The π population of S1 in 3-chlorothiophene from density matrices under an energy cap

3-Chlorothiophene, C₄H₃ClS, is the planar ring S–CH–C(Cl)–CH–CH, numbered 1 to 5 in that order, with Cl6 on C3. The ring atoms lie on a circle in the yz plane, with z pointing from its centre to S1 and numbers increasing from +z towards +y, and outside bonds are radial. It has S1–C2 = 1.72, C2–C3 = 1.38, C3–C4 = 1.42, C4–C5 = 1.38, C5–S1 = 1.72, C3–Cl6 = 1.74 and C–H = 1.09 Å. Ĥ is the Coulomb Hamiltonian of 8 π electrons (52 more are frozen) in 6 orbitals: π₁² π₂² π₃² π₄² of Hartree–Fock (RHF) in cc-pVDZ, and the 2 virtual π combinations closest to the STO-3G space. Its rounded integrals define a finite-basis problem, not the continuum one. Energies are in mEh, with totals counted from E(RHF) = −1010.227 Eh. The Fock levels are π₁ −558 (25% on C3), π₂ −478 (66% on Cl6), π₃ −350, π₄ −335 (29% on C2), π₅ 199 and π₆ 333 (38% on C4). Percentages are uncertified weights of orbitals on atoms and, below, of vectors in excitations i → a of the RHF determinant (only the largest are listed).

ψ is the lowest of 105 ¹A′ states (in Cs), and A is the π population of S1, the number of electrons in its atomic orbital. Operators are projected on these states. Atomic orbitals are the valence STO-3G functions, projected on the active orbitals and Löwdin-orthogonalized. Enclose ⟨A⟩ in ψ by semidefinite programs over the 372 elements of the one- and two-electron density matrices, given the electron number N, the spin S and an upper bound U on the energy. Bounds are rounded outwards. Widths are taken from the printed bounds; other table entries, intermediate steps and diagnostics use unrounded values.

The one-electron matrix of A has the rounded eigenvalues 0 (×5), 1. Filling the unrounded ones from either end with 4 pairs gives A₋ = 0 ≤ A ≤ A₊ = 2. Shell by shell, RHF gives 2×0.1768 (π₁) + 2×0.2003 (π₂) + 2×0.3582 (π₃) + 2×0.1151 (π₄) ≈ 1.701. Every state has ⟨O†O⟩ ≥ 0 for O ~ aa (D), a†a† (Q) and a†a (G), and ⟨O†O + OO†⟩ ≥ 0 for aaa (T1) and a†aa (T2). For O ~ a†a that keep its spin and spatial symmetry, the eigenstate ψ also obeys 15 Brillouin equations ⟨[Ĥ, O]⟩ = 0 (B) and, being the lowest, stability, ⟨[O†, [Ĥ, O]]⟩ ≥ 0 (St). So ⟨A⟩ lies between the extremes of A over all density matrices that pass these tests and have ⟨Ĥ⟩ ≤ U; no gap is needed. With U = −46.75, from full CI, verified dual solutions give these intervals, whose widths are in units of 0.0173, the distance from RHF's 1.7007 to the uncertified true 1.7180:
conditions | largest block | seconds | energy ≥ | ⟨A⟩ | width
D and occupations ≤ 2 | 21 | 0.15 | −1846 | [A₋, A₊] | 120
DQ | 21 | 0.30 | −89 | [1.31, 1.95] | 37
DQG | 36 | 0.78 | −49.4 | [1.63, 1.79] | 9.2
DQG + B | 36 | 0.75 | −49.4 | [1.680, 1.742] | 3.6
DQG + T1 + T2 | 216 | 17 | −46.764 | [1.712, 1.724] | 0.69
DQG + T1 + T2 + B | 216 | 17 | −46.764 | [1.7158, 1.7201] | 0.25

B removes 61% of the DQG width. It cannot raise the energy bound, since the relaxed set is closed under orbital rotations. T1 and T2 take the distance from that bound to U from 2.65 to 0.014, for which a square-root law predicts a width of 0.16×√(0.014/2.65) ≈ 0.012; it is 0.012. Keeping occupations between 0 and 2, DQG + B gives [1.667, 1.746] without D, [1.60, 1.75] without Q and [1.50, 1.79] without G.

On states of this N and S, with the squares O†O sorted by O's spin, the DQG certificates read, with rounded multipliers, A − 1.63 ⪰ 0.0167(U − Ĥ) + squares, whose mean in ψ includes 42% from singlet Q, 28% from singlet G and 12% from triplet Q; and 1.79 − A ⪰ 0.0137(U − Ĥ) + squares, whose mean in ψ includes 37% from singlet Q, 26% from singlet G and 18% from triplet G. DQG's extreme one-electron density matrices (uncertified) differ most in:
element | of A | at the minimum | in ψ | at the maximum
π₃–π₅ | 0.231 | −0.062 | 0.016 | 0.094
π₂–π₅ | 0.173 | −0.038 | 0.007 | 0.052
π₄–π₅ | 0.131 | −0.038 | 0.007 | 0.051
π₁–π₅ | 0.163 | −0.041 | −0.002 | 0.034
The minimum has |⟨[Ĥ, O]⟩| = 57 for the rotation of π₃ into π₅, and a violated doublet T2 condition, led by a†(π₄) a(π₃) a(π₅). The maximum has |⟨[Ĥ, O]⟩| = 56 for the rotation of π₃ into π₅, and a violated doublet T2 condition, led by a†(π₅) a(π₆) a(π₅).

Looser caps give these intervals, beside the extremes over genuine states under the same cap:
cap U | all ¹A′ states (uncertified) | DQG | DQG + B | DQG + B + St
none | – | [A₋, A₊] | [0.01, A₊] | [0.69, 1.95]
0 (RHF) | [1.33, 1.96] | [1.31, 1.97] | [1.50, 1.82] | [1.50, 1.81]
−45.4 (CISD) | [1.66, 1.77] | [1.61, 1.81] | [1.670, 1.748] | [1.670, 1.748]
−46.75 (full CI) | [1.7139, 1.7221] | [1.63, 1.79] | [1.680, 1.742] | [1.680, 1.742]

Under the RHF and CISD caps, DQG + B gives a narrower interval than perfect knowledge of which density matrices belong to states would. With no cap, B and St leave 63% of DQG's interval, and B alone 99.5%. The RHF value, 1.70074, is first excluded by DQG + T1 + T2, and DQG + T1 + T2 + B proves that correlation in this space raises ⟨A⟩ by 0.0150 to 0.0194.